Ground state of a quantum tree with seven Dirichlet ends

The wires are AB, AC, BD, BE, EF, EG, GH, GI, HJ, AO, DO, DO, EO, FO, FO, HO of length 1. On each, the Hamiltonian is −d²/dx². At an end marked O, ψ = 0. At the vertices A to J, ψ is continuous and its outgoing slopes add up to zero. Bound the lowest level λ₁.

Bounds are rounded outwards (lower ones down, upper ones up), and the tabulated energies are rounded up. Gaps come from the printed bounds.

The total length is 16, and cutting AC, GI or HJ would isolate a part from O, so rearrangement onto an interval with one free end gives λ₁ ≥ π²/1024 ≥ 0.00963.

The torsion function w solves −w″ = 1. Its vertex values, named after the vertices, obey Σ(own − neighbour's)/ℓ = Σℓ/2, summed over a vertex's wires, of lengths ℓ:

6A − 2B − 2C = 3
−2A + 6B − 2D − 2E = 3
−2A + 2C = 1
−2B + 6D = 3
−B + 4E − F − G = 2
−2E + 6F = 3
−2E + 6G − 2H − 2I = 3
−2G + 6H − 2J = 3
−2G + 2I = 1
−2H + 2J = 1

So (A, B, C, D, E, F, G, H, I, J) = (49, 54, 60, 29, 51, 28, 78, 61, 89, 72)/22.

wire | ℓ | w, with x from the first end | maximum | ∫w | ∫w²
AB | 1 | 49/22 + 8x/11 − x²/2 | 2.492 at x = 8/11 | 80/33 | 5.883
AC | 1 | 49/22 + x − x²/2 | 30/11 at C | 2.561 | 6.579
BD | 1 | 27/11 − 7x/11 − x²/2 | 27/11 at B | 65/33 | 3.989
BE | 1 | 27/11 + 4x/11 − x²/2 | 2.521 at x = 4/11 | 2.470 | 6.102
EF | 1 | 51/22 − 6x/11 − x²/2 | 51/22 at E | 62/33 | 3.622
EG | 1 | 51/22 + 19x/11 − x²/2 | 39/11 at G | 3.015 | 9.218
GH | 1 | 39/11 − 3x/11 − x²/2 | 39/11 at G | 107/33 | 10.564
GI | 1 | 39/11 + x − x²/2 | 89/22 at I | 128/33 | 15.067
HJ | 1 | 61/22 + x − x²/2 | 36/11 at J | 3.106 | 9.670
AO | 1 | 49/22 − 19x/11 − x²/2 | 49/22 at A | 1.197 | 1.848
DO | 1 | 29/22 − 9x/11 − x²/2 | 29/22 at D | 0.742 | 0.697
DO | 1 | 29/22 − 9x/11 − x²/2 | 29/22 at D | 0.742 | 0.697
EO | 1 | 51/22 − 20x/11 − x²/2 | 51/22 at E | 41/33 | 1.993
FO | 1 | 14/11 − 17x/22 − x²/2 | 14/11 at F | 0.720 | 0.654
FO | 1 | 14/11 − 17x/22 − x²/2 | 14/11 at F | 0.720 | 0.654
HO | 1 | 61/22 − 25x/11 − x²/2 | 61/22 at H | 1.470 | 2.802

For a positive function, the least value of −w″/w is a lower bound (Barta), so λ₁ ≥ 1/max w ≥ 0.2471. As a trial state, w gives λ₁ ≤ ∫w/∫w² ≈ 31.38/80.04, at most 0.3921.

Grounding one more vertex (ψ = 0 there) gives a lowest level of at most λ₂. The new torsion function peaks at 23/6 for A, 7/2 for B, 71/18 for C, 3.910 for D, 5/2 for E, 15/4 for F, 2.472 for G, 2.609 for H, 2.594 for I and 3.240 for J. With G grounded it has A = 493/250, B = 243/125, C = 309/125, D = 287/250, E = 303/250, F = 113/125, H = 1, I = 1/2, J = 3/2 and peaks at C, so Barta gives λ₂ ≥ 0.404.

With more digits, the energy of w is 31.3788/80.0404 ≈ 0.392037, and its variance is 16/80.0404 − 0.392037² ≈ 0.04621. Temple's bound is 0.392037 − 0.04621/(0.404 − 0.392037), which leaves nothing. Each further step solves −v″ = w and replaces w by v. The table gives its energy and variance, and Temple's bound both with λ₂ ≥ 0.404 and with λ₂ ≥ 0.612, which an exact count of levels proves.

step | upper | variance | lower, with 0.404 | with 0.612 | smaller gap/upper | time so far
1 | 0.3921 | 0.04621 | no bound | 0.1819 | 54% | <1 ms
2 | 0.36763 | 0.002403 | 0.3015 | 0.3577 | 2.7% | 2 ms
3 | 0.3627 | 0.00064 | 0.3472 | 0.3601 | 0.72% | 4 ms
4 | 0.36109 | 0.0002112 | 0.35616 | 0.36024 | 0.24% | 6 ms

With the bound on λ₂ at 1.69 times the last energy, this converges slowly. On a wire of length ℓ, a solution of energy k² is fixed by its end values, which allows an exact count. The number of levels below k² is Σ⌊kℓ/π⌋ plus the number of negative Gaussian pivots of the vertex matrix with diagonal Σ cot kℓ and off-diagonals −1/sin kℓ.

Here every kℓ is below π, so only the pivots count.

k | pivots, A to J | count
0.6002 | 4.38, 3.67, 0.606, 3.33, 4.46, 3.68, 3.55, 3.50, 0.354, 0.00014 | 0
0.6003 | 4.38, 3.67, 0.606, 3.33, 4.46, 3.68, 3.55, 3.50, 0.354, −0.00086 | 1

The count alone gives 0.36024 ≤ λ₁ ≤ 0.36037.